Sum-rule bounds on the π polarizability of [OCHCHCHCHO]⁻

C₄H₄O₂⁻ is the planar all-trans zigzag O–CH–CH–CH–CH–O, numbered 1 to 6 in that order. Its chain bonds lie in the yz plane at ±30° to +y, with the even atoms towards +z, and all its angles are 120°. Its bonds, and their symmetric copies, are O1–C2 = 1.26, C2–C3 = 1.42, C3–C4 = 1.42 and C–H = 1.09 Å. Ĥ is the Coulomb Hamiltonian of 7 π electrons (38 more are frozen) in 6 orbitals: π₁² π₂² π₃² π₄¹ of Hartree–Fock (ROHF) in cc-pVDZ, and the 2 virtual π combinations closest to the STO-3G space. Its rounded integrals define a finite-basis problem, not the continuum one. Energies are in Eh, with totals counted from E(ROHF) = −303.504 Eh. The spin-averaged Fock levels are π₁ −0.342 (21% each on O1 and O6), π₂ −0.319 (31% each on O1 and O6), π₃ −0.181 (33% each on C3 and C4), π₄ 0.103 (25% each on C3 and C4), π₅ 0.452 (32% each on C2 and C5) and π₆ 0.567 (24% each on C3 and C4). Percentages are uncertified weights of orbitals on atoms and, below, of vectors in excitations i → a of the ROHF determinant (only the largest are listed).

ψ is the lowest of 105 ²Bg states (in C₂h). An excited state n, at ω above it, has strength s = |⟨n|Y|ψ⟩|², where Y sums the electrons' coordinates. Bound α_yy = 2Σs/ω, and likewise α_zz, in atomic units, from the sums m_k = Σsωᵏ, which are expectation values in ψ, and a sharp floor under ω. Bounds are rounded outwards. Widths are taken from the printed bounds; other table entries, intermediate steps and diagnostics use unrounded values.

Y takes ψ into 105 excited ²Au states, as 43% π₃ → π₄ and 38% π₄ → π₅. The lowest (82% π₃ → π₄) has ω ≥ Δ = 0.142. Both ψ and Δ come from an untimed diagonalization, and are then verified. The sums are m₀ = 11.2095, m₁ = 2.35574, m₂ = 0.579995 and m₃ = 0.188179. Putting every ω at Δ gives Unsöld's α_yy ≤ 2m₀/Δ = 22.419/0.142 ≈ 158. The mean is a₁ = m₁/m₀ = 0.21016, so by convexity α_yy ≥ 22.419/0.21016 ≈ 106. With the variance b₁² = m₂/m₀ − a₁² ≈ 0.007576, the worst case is a 2×2 matrix with elements a₁, b₁ and a* that has one level at Δ. That needs a* = 0.142 + 0.007576/(0.21016 − 0.142) ≈ 0.2532, so α_yy ≤ 22.419/(0.21016 − 0.007576/0.2532) ≈ 125. From m₃ the true element is a₂ ≈ 0.5704, and 22.419/(0.21016 − 0.007576/0.5704) ≈ 113.8 is a lower bound again. In general the sums through m_2k fix k Lanczos steps, and α_yy = 2m₀/(a₁ − b₁²/(a₂ − b₂²/…)). As the derivatives of 1/ω alternate in sign, this is too low when cut off after a_k (Gauss), and too high when closed by the a* that puts a pole at Δ (Radau):
k | a_k | b_k | a* | α_yy ≥ | ≤ | width/middle
1 | 0.2102 | 0.08704 | 0.2532 | 106 | 125 | 16%
2 | 0.5704 | 0.2861 | 0.3999 | 113.8 | 118.4 | 4.0%
3 | 0.8226 | 0.4033 | 0.5267 | 115.5 | 117.0 | 1.3%
4 | 0.8278 | 0.4578 | 0.8380 | 116.20 | 116.72 | 0.45%
5 | 1.173 | 0.5856 | 1.166 | 116.50 | 116.68 | 0.15%
6 | 1.876 | 0.7762 | 0.9906 | 116.590 | 116.654 | 0.055%
7 | 1.655 | 0.7058 | 0.8914 | 116.619 | 116.644 | 0.021%

The 7 steps take 0.7 ms. At k = 2, Gauss puts the rounded strengths 10.65 at 0.190 and 0.56 at 0.590, and Radau 4.73 at 0.142, 6.31 at 0.246 and 0.16 at 0.792. The uncertified spectrum's main lines are 2.94 at 0.143 (82% π₃ → π₄), 6.62 at 0.204 (71% π₄ → π₅) and 1.09 at 0.265 (64% π₁ → π₄). Radau's pole at Δ gives 56% of its bound, and the real level 35% of α_yy. The upper side has 38% of the unrounded slack. The oscillator strengths sum to 2m₁ = 4.71, against 7 active electrons.

Z takes ψ into 105 excited ²Au states, as 35% π₁ → π₆, 29% π₂ → π₅ and 15% π₃ → π₄. The lowest (82% π₃ → π₄) has ω ≥ Δ = 0.142. Here m₀ = 1.643, so α_zz ≤ 3.286/0.142 ≈ 23.2, and then:
k | a_k | b_k | a* | α_zz ≥ | ≤ | width/middle
1 | 0.4931 | 0.1893 | 0.2441 | 6.66 | 9.50 | 35%
2 | 0.4267 | 0.3216 | 0.7083 | 8.03 | 9.00 | 11%
3 | 0.8277 | 0.2668 | 0.7381 | 8.77 | 8.95 | 2.0%
4 | 1.035 | 0.4189 | 0.7321 | 8.888 | 8.929 | 0.46%
5 | 1.183 | 0.6457 | 1.067 | 8.910 | 8.925 | 0.17%

By each table's last row, the difference α_yy − α_zz lies in [107.694, 107.734], and its sign is settled at k = 1. At a frequency ν < 0.142, 2/ω becomes 1/(ω − ν) + 1/(ω + ν). At k = 7, the ν² coefficient of α_yy lies in [3707, 3725], and α_yy(ν) in:
ν | k = 1 | k = 2 | k = 7
0.043 | [111, 135] | [119.9, 126.7] | [123.979, 124.050]
0.085 | [127, 182] | [141, 163] | [153.57, 154.21]
0.13 | [172, 637] | [212, 484] | [325, 376]

Changing C3–C4 from 1.42 Å, with new orbitals:
C3–C4 | Δ | m₀ | a₁ | b₁ | α_yy at k = 1 | at k = 7
1.20 Å | 0.159 | 11.23 | 0.2229 | 0.0760 | [100, 113] | [105.387, 105.396]
1.60 Å | 0.114 | 11.75 | 0.1931 | 0.109 | [121, 159] | [150.066, 150.119]
1.70 Å | 0.100 | 12.21 | 0.1828 | 0.119 | [133, 188] | [178.625, 178.682]

So α_yy rises at each step from 1.20 Å to 1.70 Å.